Two-electron density-matrix bounds for the H₆²⁺ chain at 2.5 Å, (4e, 6o)

The 6 protons lie in order on a line, with the spacing 2.5 Å. H is the Coulomb Hamiltonian of 4 electrons in the 6 natural orbitals of a ¹Ag CASSCF/cc-pVDZ solution. This finite model is defined by its integrals in double precision, and its lower bounds say nothing about the continuum.

Orbitals (D2h labels; main atomic weights):
1 (ag): σ; H3/H4 1s 54%, H2/H5 1s 30%
2 (b₁u): σ; H2/H5 1s 41%, H3/H4 1s 29%
3 (ag): mixed σ; H3/H4 1s 45%, H2/H5 1s 29%
4 (b₁u): σ*; H3/H4 1s 70%, H2/H5 1s 15%
5 (b₁u): σ*; H1/H6 1s 56%, H2/H5 1s 43%
6 (ag): σ*; H1/H6 1s 57%, H2/H5 1s 41%

The determinant Φ with occupations |220000⟩ lies at −1.7578 hartree. E is H's lowest singlet eigenvalue, in millihartree (mEh) from there, and −E will be called the correlation energy. How closely does each positivity condition bound E, and what does it forbid?

Energy bounds are rounded outwards (lower ones down, upper ones up). The gaps and percentages that follow come from the printed numbers, and are rounded down where marked ≥.

⟨H⟩ is linear in the one- and two-electron density matrices (the moments), so its minimum under conditions that every state obeys is a lower bound, here certified in interval arithmetic. The minimizing moments are called the optimum. With annihilators a, occupations n = a†a and their total N, ⟨B†B⟩ ≥ 0 for any linear combination B of monomials aa (D), a†a† (Q) or a†a (G). For aaa (T1) or a†aa (T2), the three-electron terms cancel in ⟨B†B + BB†⟩ ≥ 0. The moments are spin-invariant, and obey the sum rules ⟨X(N − 4)⟩ = ⟨XS_z⟩ = 0 for X = 1 or a†a. So the 4 electrons form 3 singlet and 3 triplet pairs, and the 8 holes 10 and 18. The 201 distinct moments fill blocks of these sizes.
operators | Ag | B₁u
D, Q, spin 0 | 12 | 9
D, Q, spin 1 | 6 | 9
G, spin 0 | 18 | 18
G, spin 1 | 18 | 18
T1, spin 1/2 | 35 | 35
T1, spin 3/2 | 10 | 10
T2, spin 1/2 | 108 | 108
T2, spin 3/2 | 45 | 45

H couples Φ by V = 165 mEh to a function with occupations |111100⟩ that lies Δ = 390 above it, so those two alone reach about Δ/2 − √(V² + Δ²/4) = −60. Full CI (57 ¹Ag functions) gives a state Ψ with the leading weights |220000⟩ 0.470, |111100⟩ 0.193, |202000⟩ 0.127, |020200⟩ 0.077, |002200⟩ 0.060, |022000⟩ 0.018 and occupations 1.437, 1.353, 0.627, 0.492, 0.049, 0.042. With such a weight, Φ may lie well above the Hartree–Fock determinant, which would make relative gaps look smaller. Another singlet lies only about 7.5 mEh higher, so an optimum may resemble a mixture of states more than Ψ. Ψ proves E ≤ −250.454 and is numerically exact, so a lower bound's gap to that is its own slack. Among cheaper upper bounds, CISD (25 functions) gives −229 and CISDT (45 functions) gives −243.3.

In the ladder, Pauli caps each spin orbital at one electron. An eigenvalue is the least value of a condition's mean square over B with coefficients of norm 1, and the last column has those below −10⁻⁵ of the next two conditions, at each optimum.
conditions | E ≥ | gap | gap over −E | seconds | eigenvalues
D | −620 | 369.546 | 148% | 0.03 | Q −0.99, G −2.0
D+Pauli | −620 | 369.546 | 148% | 0.03 | Q −0.99, G −2.0
DQ | −484 | 233.546 | 93% | 0.04 | G −0.93, T1 −0.46
DG | −264.66 | 14.206 | 5.7% | 0.06 | Q −0.0087, T1 −0.074
DQG | −264.65 | 14.196 | 5.7% | 0.07 | T1 −0.073, T2 −0.095
DQG+T1 | −257.71 | 7.256 | 2.9% | 0.1 | T2 −0.046
DQG+T2 | −252.91 | 2.456 | 0.98% | 0.5 | T1 −0.013
DQG+T1+T2 | −252.326 | 1.872 | 0.75% | 0.5 | –

The D+Pauli optimum violates Q, for example on orbitals 1, 2 [σ]. Take B₁ = a†₂↑a†₂↓ and B₂ = a†₁↑a†₁↓.
rounded mean of | Ψ | D+Pauli
B₁†B₁ = (1−n₂↑)(1−n₂↓) = 1 − n₂↑ − n₂↓ + n₂↑n₂↓ | 0.217 | 0.351
B₂†B₂ = (1−n₁↑)(1−n₁↓) = 1 − n₁↑ − n₁↓ + n₁↑n₁↓ | 0.176 | 0.319
B₁†B₂ = a₂↓a₂↑a†₁↑a†₁↓ = a†₁↑a†₁↓a₂↓a₂↑ | 0.074 | −0.762
In the last column the cross term's size exceeds the Cauchy–Schwarz limit √(0.351×0.319) = 0.335. For B = B₁ + B₂, ⟨B†B⟩ = 0.351 + 0.319 − 2×0.762 = −0.854, against 0.541 in Ψ. In all, Q closes 37% of the D+Pauli gap. Imposing this 2×2 block alone gives E ≥ −600, or 15% of the gain from Q. All of Q on these 2 orbitals gives E ≥ −599, or 15% of that gain.

The DQ optimum violates G, for example on orbitals 3 [mixed σ] and 4 [σ*]. Take B₁ = a†₄↓a₃↓ and B₂ = a†₃↑a₄↑.
rounded mean of | Ψ | DQ
B₁†B₁ = n₃↓(1−n₄↓) = n₃↓ − n₃↓n₄↓ | 0.246 | 0.211
B₂†B₂ = (1−n₃↑)n₄↑ = n₄↑ − n₃↑n₄↑ | 0.179 | 0.163
B₁†B₂ = a†₃↓a₄↓a†₃↑a₄↑ = a†₃↑a†₃↓a₄↓a₄↑ | 0.067 | −0.358
In the last column the cross term's size exceeds the Cauchy–Schwarz limit √(0.211×0.163) = 0.185. For B = B₁ + B₂, ⟨B†B⟩ = 0.211 + 0.163 − 2×0.358 = −0.342, against 0.559 in Ψ. In all, G closes 94% of the DQ gap. Imposing this 2×2 block alone gains next to nothing. All of G on these 2 orbitals gains next to nothing.

Q adds next to nothing to DG.

The DQG optimum violates T1, for example on orbitals 1, 2 [σ], 3 [mixed σ] and 4 [σ*]. Take B₁ = a₄↑a₃↓a₃↑, B₂ = a₄↑a₁↓a₁↑, B₃ = a₃↑a₂↑a₁↓ and B₄ = a₄↑a₃↑a₁↓ (braces are anticommutators).
rounded mean of | Ψ | DQG
{B₁†, B₁} = n₃↑n₃↓n₄↑ + (1−n₃↑)(1−n₃↓)(1−n₄↑) = 1 − n₃↑ − n₃↓ − n₄↑ + n₃↑n₃↓ + n₃↑n₄↑ + n₃↓n₄↑ | 0.558 | 0.518
{B₂†, B₂} = n₁↑n₁↓n₄↑ + (1−n₁↑)(1−n₁↓)(1−n₄↑) | 0.039 | 0.114
{B₃†, B₃} = n₁↓n₂↑n₃↑ + (1−n₁↓)(1−n₂↑)(1−n₃↑) | 0.136 | 0.090
{B₄†, B₄} = n₁↓n₃↑n₄↑ + (1−n₁↓)(1−n₃↑)(1−n₄↑) | 0.027 | 0.043
{B₁†, B₂} = [n₄↑ + (1−n₄↑)]a†₃↑a†₃↓a₁↓a₁↑ = a†₃↑a†₃↓a₁↓a₁↑ | −0.118 | −0.135
{B₁†, B₃} = [n₃↑ + (1−n₃↑)]a†₃↓a†₄↑a₂↑a₁↓ = a†₃↓a†₄↑a₂↑a₁↓ | 0.235 | 0.172
{B₁†, B₄} = −[n₃↑n₄↑ − (1−n₃↑)(1−n₄↑)]a†₃↓a₁↓ = (1 − n₃↑ − n₄↑)a†₃↓a₁↓ | −0.007 | 0.064
{B₂†, B₃} = −[n₁↓ + (1−n₁↓)]a†₁↑a†₄↑a₃↑a₂↑ = −a†₁↑a†₄↑a₃↑a₂↑ | −0.052 | −0.017
{B₂†, B₄} = −[n₁↓n₄↑ − (1−n₁↓)(1−n₄↑)]a†₁↑a₃↑ = (1 − n₁↓ − n₄↑)a†₁↑a₃↑ | 0.006 | 0.036
{B₃†, B₄} = −[n₁↓n₃↑ − (1−n₁↓)(1−n₃↑)]a†₂↑a₄↑ = (1 − n₁↓ − n₃↑)a†₂↑a₄↑ | −0.002 | −0.021
For B = B₁ + B₂ − 2B₃ − 2B₄, the last column gives ⟨B†B + BB†⟩ = 0.518 + 0.114 + 4×0.090 + 4×0.043 − 2×0.135 − 4×0.172 − 4×0.064 + 4×0.017 − 4×0.036 − 8×0.021 = −0.294, against 0.269 in Ψ. In all, T1 closes 49% of the DQG gap. Imposing this 4×4 block alone gives E ≥ −264.03, or 8.9% of the gain from T1. All of T1 on these 4 orbitals gives E ≥ −261.84, or 40% of that gain.

The DQG optimum violates T2, for example on orbitals 1, 2 [σ] and 3 [mixed σ]. Take B₁ = a†₃↓a₂↑a₁↑, B₂ = a†₂↓a₃↑a₁↑ and B₃ = a†₁↓a₃↑a₂↑.
rounded mean of | Ψ | DQG
{B₁†, B₁} = n₁↑n₂↑(1−n₃↓) + (1−n₁↑)(1−n₂↑)n₃↓ = n₃↓ + n₁↑n₂↑ − n₁↑n₃↓ − n₂↑n₃↓ | 0.538 | 0.503
{B₂†, B₂} = n₁↑(1−n₂↓)n₃↑ + (1−n₁↑)n₂↓(1−n₃↑) | 0.209 | 0.267
{B₃†, B₃} = (1−n₁↓)n₂↑n₃↑ + n₁↓(1−n₂↑)(1−n₃↑) | 0.036 | 0.102
{B₁†, B₂} = −[n₁↑ + (1−n₁↑)]a†₂↑a†₂↓a₃↓a₃↑ = −a†₂↑a†₂↓a₃↓a₃↑ | 0.316 | 0.310
{B₁†, B₃} = [n₂↑ + (1−n₂↑)]a†₁↑a†₁↓a₃↓a₃↑ = a†₁↑a†₁↓a₃↓a₃↑ | −0.118 | −0.135
{B₂†, B₃} = −[n₃↑ + (1−n₃↑)]a†₁↑a†₁↓a₂↓a₂↑ = −a†₁↑a†₁↓a₂↓a₂↑ | −0.074 | 0.038
For B = B₁ − B₂ + B₃, the last column gives ⟨B†B + BB†⟩ = 0.503 + 0.267 + 0.102 − 2×0.310 − 2×0.135 − 2×0.038 = −0.094, against 0.063 in Ψ. In all, T2 closes 83% of the DQG gap. Imposing this 3×3 block alone gives E ≥ −264.49, or 1.4% of the gain from T2. All of T2 on these 3 orbitals gives E ≥ −264.43, or 1.9% of that gain.

T2 closes 74% of the DQG+T1 gap. Its eigenvalue −0.046 at that optimum belongs to B = 0.32 a†₅↓a₄↓a₃↑ − 0.29 a†₅↓a₄↑a₃↓ + 0.22 a†₅↓a₃↑a₂↓ − 0.19 a†₆↓a₄↓a₄↑ − 0.18 a†₁↓a₄↓a₄↑ + …

The optima's moments, here and above, are uncertified. In this selection, n with no arrow counts both spins, and S is an orbital's spin.
rounded mean of | Ψ | DQG+T1+T2 | DQG+T1 | DQG | DQ
n₁ | 1.437 | 1.399 | 1.381 | 1.408 | 0.940
n₂ | 1.353 | 1.245 | 1.214 | 1.182 | 0.877
n₃ | 0.627 | 0.685 | 0.653 | 0.774 | 0.974
n₄ | 0.492 | 0.490 | 0.456 | 0.404 | 0.878
n₅ | 0.049 | 0.094 | 0.156 | 0.136 | 0.175
n₆ | 0.042 | 0.086 | 0.139 | 0.097 | 0.157
a†₃↑a†₃↓a₂↓a₂↑ | −0.316 | −0.295 | −0.288 | −0.310 | 0.318
a†₄↑a†₄↓a₁↓a₁↑ | −0.282 | −0.258 | −0.253 | −0.225 | 0.333
a†₃↑a†₃↓a₁↓a₁↑ | −0.118 | −0.072 | −0.084 | −0.135 | −0.395
S₁·S₂ | −0.135 | −0.100 | −0.084 | −0.051 | 0.176
S₃·S₄ | −0.128 | −0.096 | −0.097 | −0.081 | 0.193

So −252.326 ≤ E ≤ −250.454. CISD provably holds at least 229/264.65 ≥ 86.5% of the correlation energy by DQG, and 229/252.326 ≥ 90.7% by DQG+T1+T2.